Consistent marginals for the spin-½ XXZ chain with off-diagonal exchange

Each site n ∈ ℤ has a spin Sₙ of length ½ (ħ = 1), and

H = Σₙ [SˣₙSˣₙ₊₁ + SʸₙSʸₙ₊₁ + 1.5 SᶻₙSᶻₙ₊₁ + 0.5 (SᶻₙSˣₙ₊₁ + SˣₙSᶻₙ₊₁)].

Bound the ground-state energy per site, e, by requiring a cluster's density matrix to look translation invariant.

Gaps and percentages come from the printed, rounded numbers, unless stated otherwise.

On S₁…S₄, sharing each term equally among its copies gives

K = (1/3) (Sˣ₁Sˣ₂ + Sʸ₁Sʸ₂ + Sˣ₂Sˣ₃ + Sʸ₂Sʸ₃ + Sˣ₃Sˣ₄ + Sʸ₃Sʸ₄) + (1/2) (Sᶻ₁Sᶻ₂ + Sᶻ₂Sᶻ₃ + Sᶻ₃Sᶻ₄) + (1/6) (Sᶻ₁Sˣ₂ + Sˣ₁Sᶻ₂ + Sᶻ₂Sˣ₃ + Sˣ₂Sᶻ₃ + Sᶻ₃Sˣ₄ + Sˣ₃Sᶻ₄),

whose translates add up to H. The lowest of the 16 levels of K is −0.6402. So e ≥ −0.6402 (bounds are verified and rounded outwards). Averaged over translations, the true state has the same reduced density matrix (marginal) on S₁S₂S₃ and S₂S₃S₄, and minimizing ⟨K⟩ under that condition raises the bound to −0.6016. To see what matters, each row below requires one more operator to have the same mean on all its copies in the cluster. Each was picked for its gain and simplicity, from up to 13 tried at that step.

operator | copies' means in the previous optimal density matrix | e ≥ | part of the full gain so far
SˣₙSˣₙ₊₁ + SʸₙSʸₙ₊₁ | −0.43, −0.15, −0.43 | −0.6017 | 99.7%

The multipliers of these conditions add terms that cancel between translates. Rounded, they give the certificate

K′ = 0.25 (Sˣ₁Sˣ₂ + Sʸ₁Sʸ₂) + 0.5 (Sˣ₂Sˣ₃ + Sʸ₂Sʸ₃) + 0.25 (Sˣ₃Sˣ₄ + Sʸ₃Sʸ₄) + 0.375 Sᶻ₁Sᶻ₂ + 0.75 Sᶻ₂Sᶻ₃ + 0.375 Sᶻ₃Sᶻ₄ + 0.125 (Sᶻ₁Sˣ₂ + Sˣ₁Sᶻ₂) + 0.25 (Sᶻ₂Sˣ₃ + Sˣ₂Sᶻ₃) + 0.125 (Sᶻ₃Sˣ₄ + Sˣ₃Sᶻ₄).

The lowest of the 16 levels of K′ is −0.60151. The lowest is a root of 128λ³ − 38λ + 5. So e ≥ −0.6016. This beats the last row, because rounding has also made the shares of SᶻₙSᶻₙ₊₁ and SᶻₙSˣₙ₊₁ + SˣₙSᶻₙ₊₁ unequal.

On S₁…S₅, equal shares give −0.5822, and equal marginals on S₁…S₄ and S₂…S₅ give −0.5670.

operator | copies' means in the previous optimal density matrix | e ≥ | part of the full gain so far | lost if only this row is dropped (from unrounded values)
SˣₙSˣₙ₊₁ + SʸₙSʸₙ₊₁ | −0.35, −0.22, −0.22, −0.35 | −0.5702 | 79% | 21%
SᶻₙSᶻₙ₊₁ | −0.186, −0.171, −0.171, −0.186 | −0.5681 | 93% | 19%
SᶻₙSˣₙ₊₁ + SˣₙSᶻₙ₊₁ | −0.079, −0.066, −0.066, −0.079 | −0.5670 | 100% | 7%

Rounded, the multipliers of these conditions give

K″ = 0.15 (Sˣ₁Sˣ₂ + Sʸ₁Sʸ₂) + 0.35 (Sˣ₂Sˣ₃ + Sʸ₂Sʸ₃) + 0.35 (Sˣ₃Sˣ₄ + Sʸ₃Sʸ₄) + 0.15 (Sˣ₄Sˣ₅ + Sʸ₄Sʸ₅) + 0.2 Sᶻ₁Sᶻ₂ + 0.55 Sᶻ₂Sᶻ₃ + 0.55 Sᶻ₃Sᶻ₄ + 0.2 Sᶻ₄Sᶻ₅ + 0.05 (Sᶻ₁Sˣ₂ + Sˣ₁Sᶻ₂) + 0.2 (Sᶻ₂Sˣ₃ + Sˣ₂Sᶻ₃) + 0.2 (Sᶻ₃Sˣ₄ + Sˣ₃Sᶻ₄) + 0.05 (Sᶻ₄Sˣ₅ + Sˣ₄Sᶻ₅).

The lowest of the 32 levels of K″ is −0.5677. So e ≥ −0.5677. The last row's −0.5670 uses the multipliers before rounding, in a separate certificate.

Matrix-product states of bond dimension χ give e ≤ −0.542 (χ = 2), −0.545 (χ = 4) and −0.546 (χ = 8 to 32). The best product state found has −0.4523, so the correlation energy is about 0.0937. The table's three lower bounds impose no condition, equal means for the terms of H, and equal marginals. The gap from the third to −0.546 is given relative to the correlation energy.

cluster | states | no condition | terms of H | marginals | gap | time
S₁S₂ | 4 | −0.875 | −0.875 | −0.875 | 351% | 0.01 s
S₁S₂S₃ | 8 | −0.6016 | −0.6016 | −0.6016 | 59% | 0.02 s
S₁…S₄ | 16 | −0.6402 | −0.6016 | −0.6016 | 59% | 0.03 s
S₁…S₅ | 32 | −0.5822 | −0.5670 | −0.5670 | 22% | 0.04 s
S₁…S₆ | 64 | −0.598 | −0.567 | −0.567 | 22% | 0.2 s
S₁…S₇ | 128 | −0.573 | −0.557 | −0.557 | 12% | 4 s

Hence −0.557 ≤ e ≤ −0.546. The lower bound comes from the marginals on S₁…S₇, by a separate certificate that is not printed. On S₁…S₇, operators outside H add nothing to the digits of −0.557.

uncertified mean | optimum on 4 spins | on 7 | trial state
SˣₙSˣₙ₊₁ + SʸₙSʸₙ₊₁ | −0.300 | −0.257 | −0.237
SᶻₙSᶻₙ₊₁ | −0.183 | −0.174 | −0.176
SᶻₙSˣₙ₊₁ + SˣₙSᶻₙ₊₁ | −0.056 | −0.075 | −0.091

The optimum has entropy under 0.01 bits on S₁…S₄ but 1.00 on S₁S₂S₃, a drop that no translation-invariant state can have. On S₁…S₇ the drop is 0.30 bits.

With coefficient g on O = SᶻₙSˣₙ₊₁ + SˣₙSᶻₙ₊₁, equal marginals within S₁…S₆ and freshly optimized trial states with χ ≤ 16 give:

g | e ≥ | e ≤ | product state | gap | ⟨O⟩ at the optimum | in the trial state
0.25 | −0.555 | −0.528 | −0.401 | 21% | −0.033 | −0.045
0.5 | −0.567 | −0.546 | −0.4523 | 22% | −0.068 | −0.091
0.75 | −0.589 | −0.573 | −0.510 | 25% | −0.105 | −0.131
1 | −0.6196 | −0.6108 | −0.5702 | 22% | −0.142 | −0.163
1.5 | −0.7066 | −0.7049 | −0.6927 | 14% | −0.202 | −0.209